Masses 1, 1 and 5 with charges 1, 3 and 2 in a 3D trap, at coupling 0.2

In the 3D continuum (ħ = 1), with no exchange symmetry imposed,
H = p₁²/2 + p₂²/2 + p₃²/10 + r₁²/2 + 3r₂²/2 + r₃² + 0.6/r₁₂ + 0.4/r₁₃ + 1.2/r₂₃.
Bound the lowest energy E.

Final and intermediate bounds are rounded outwards (lower ones down, upper ones up), with their coefficients rounded in the safe direction. Gaps come from the printed bounds.

1. No repulsion. Dropping the positive repulsion leaves independent oscillators, so E ≥ (3/2)(1 + √3 + √10/5) ≥ 5.046.

2. Tangents. By convexity in r², g/r ≥ 3g/(2d) − gr²/(2d³):
d = 1.7: 0.6/r₁₂ ≥ 0.5294 − 0.123r₁₂²/2
d = 1.5: 0.4/r₁₃ ≥ 0.4 − 0.119r₁₃²/2
d = 1.3: 1.2/r₂₃ ≥ 1.3846 − 0.547r₂₃²/2
The potential is then at least 2.314 + Σ Kᵢⱼrᵢ·rⱼ/2, with K = [0.758, 0.123, 0.119; 0.123, 2.33, 0.547; 0.119, 0.547, 1.334].

3. A sum of squares. For symmetric B and the mass matrix M, Σ ‖(∇ⱼ + (Br)ⱼ)ψ‖²/(2mⱼ) ≥ 0 says that the kinetic energy plus r·BM⁻¹Br/2 is at least (3/2)Σ Bᵢᵢ/mᵢ. B = [0.86, 0.05, 0.08; 0.05, 1.52, 0.27; 0.08, 0.27, 2.49] leaves
K − BM⁻¹B = [0.01462, −0.00032, −0.00314; −0.00032, 0.00252, −0.00186; −0.00314, −0.00186, 0.01468],
which is diagonally dominant, hence nonnegative. Dropping it, E ≥ 2.314 + (3/2)(0.86 + 1.52 + 2.49/5) = 6.631.

4. A Gaussian trial state. In exp(−r·Cr/20), ⟨pᵢ²⟩ = 0.15Cᵢᵢ, and each Cartesian component has the covariance 5C⁻¹. A component of rᵢⱼ has the variance σ² = 5(C⁻¹ᵢᵢ + C⁻¹ⱼⱼ − 2C⁻¹ᵢⱼ), and ⟨1/rᵢⱼ⟩ = √(2/π)/σ. Take C = [8, 1, 1; 1, 15, 3; 1, 3, 24], whose leading minors are 8, 119, 2775, with C⁻¹ = [351, −21, −12; −21, 191, −23; −12, −23, 119]/2775.
Kinetic energy: 0.075(8 + 15 + 24/5) = 2.085
Trap: (15/2)(351 + 3·191 + 2·119)/2775 ≤ 3.1406
Repulsion: √(1110/π)·(0.6/√584 + 0.4/√494 + 1.2/√356) ≤ 2.0005
So E ≤ 2.085 + 3.1406 + 2.0005 ≤ 7.227.

Result: 6.631 ≤ E ≤ 7.227. The gap is 27.3% of the trial energy's rise above step 1, 2.181.

Second case. With no exchange symmetry imposed,
H = p₁²/2 + p₂²/2 + p₃²/10 + r₁²/2 + 3r₂²/2 + r₃² + 1.5/r₁₂ + 1/r₁₃ + 3/r₂₃.

1. No repulsion. As in the last case.

2. Tangents. By convexity in r², g/r ≥ 3g/(2d) − gr²/(2d³):
d = 1.9: 1.5/r₁₂ ≥ 1.1842 − 0.219r₁₂²/2
d = 1.7: 1/r₁₃ ≥ 0.8823 − 0.204r₁₃²/2
d = 1.6: 3/r₂₃ ≥ 2.8125 − 0.733r₂₃²/2
The potential is then at least 4.879 + Σ Kᵢⱼrᵢ·rⱼ/2, with K = [0.577, 0.219, 0.204; 0.219, 2.048, 0.733; 0.204, 0.733, 1.063].

3. A sum of squares. B = [0.74, 0.1, 0.14; 0.1, 1.41, 0.39; 0.14, 0.39, 2.1] leaves
K − BM⁻¹B = [0.01548, −0.00692, 0.0026; −0.00692, 0.01948, 0.0053; 0.0026, 0.0053, 0.0093],
which is diagonally dominant, hence nonnegative. Dropping it, E ≥ 4.879 + (3/2)(0.74 + 1.41 + 2.1/5) = 8.734.

4. A Gaussian trial state. Take C = [7, 1, 1; 1, 13, 5; 1, 5, 18], whose leading minors are 7, 90, 1442, with C⁻¹ = [209, −13, −8; −13, 125, −34; −8, −34, 90]/1442.
Kinetic energy: 0.075(7 + 13 + 18/5) = 1.77
Trap: (15/2)(209 + 3·125 + 2·90)/1442 ≤ 3.9737
Repulsion: √(576.8/π)·(1.5/√360 + 1/√315 + 3/√283) ≤ 4.2511
So E ≤ 1.77 + 3.9737 + 4.2511 ≤ 9.995.

Result: 8.734 ≤ E ≤ 9.995. The gap is 25.5% of the trial energy's rise above step 1, 4.949.

Third case. With no exchange symmetry imposed,
H = p₁²/2 + p₂²/2 + p₃²/10 + r₁²/2 + 3r₂²/2 + r₃² + 3/r₁₂ + 2/r₁₃ + 6/r₂₃.

1. No repulsion. Dropping the positive repulsion leaves independent oscillators, so E ≥ (3/2)(1 + √3 + √10/5) ≥ 5.04.

2. Tangents. By convexity in r², g/r ≥ 3g/(2d) − gr²/(2d³):
d = 2: 3/r₁₂ ≥ 2.25 − 0.375r₁₂²/2
d = 2: 2/r₁₃ ≥ 1.5 − 0.25r₁₃²/2
d = 1.9: 6/r₂₃ ≥ 4.736 − 0.875r₂₃²/2
The potential is then at least 8.486 + Σ Kᵢⱼrᵢ·rⱼ/2, with K = [0.375, 0.375, 0.25; 0.375, 1.75, 0.875; 0.25, 0.875, 0.875].

3. A sum of squares. B = [0.56, 0.19, 0.17; 0.19, 1.28, 0.52; 0.17, 0.52, 1.68] leaves
K − BM⁻¹B = [0.01952, 0.00772, −0.00112; 0.00772, 0.02142, 0.00238; −0.00112, 0.00238, 0.01122],
which is diagonally dominant, hence nonnegative. Dropping it, E ≥ 8.486 + (3/2)(0.56 + 1.28 + 1.68/5) = 11.75.

4. A Gaussian trial state. Take C = [6, 2, 2; 2, 13, 6; 2, 6, 14], whose leading minors are 6, 74, 816, with C⁻¹ = [146, −16, −14; −16, 80, −32; −14, −32, 74]/816.
Kinetic energy: 0.075(6 + 13 + 14/5) = 1.635
Trap: (15/2)(146 + 3·80 + 2·74)/816 ≤ 4.909
Repulsion: √(326.4/π)·(3/√258 + 2/√248 + 6/√218) ≤ 7.341
So E ≤ 1.635 + 4.909 + 7.341 ≤ 13.89.

Result: 11.75 ≤ E ≤ 13.89. The gap is 24.2% of the trial energy's rise above step 1, 8.85.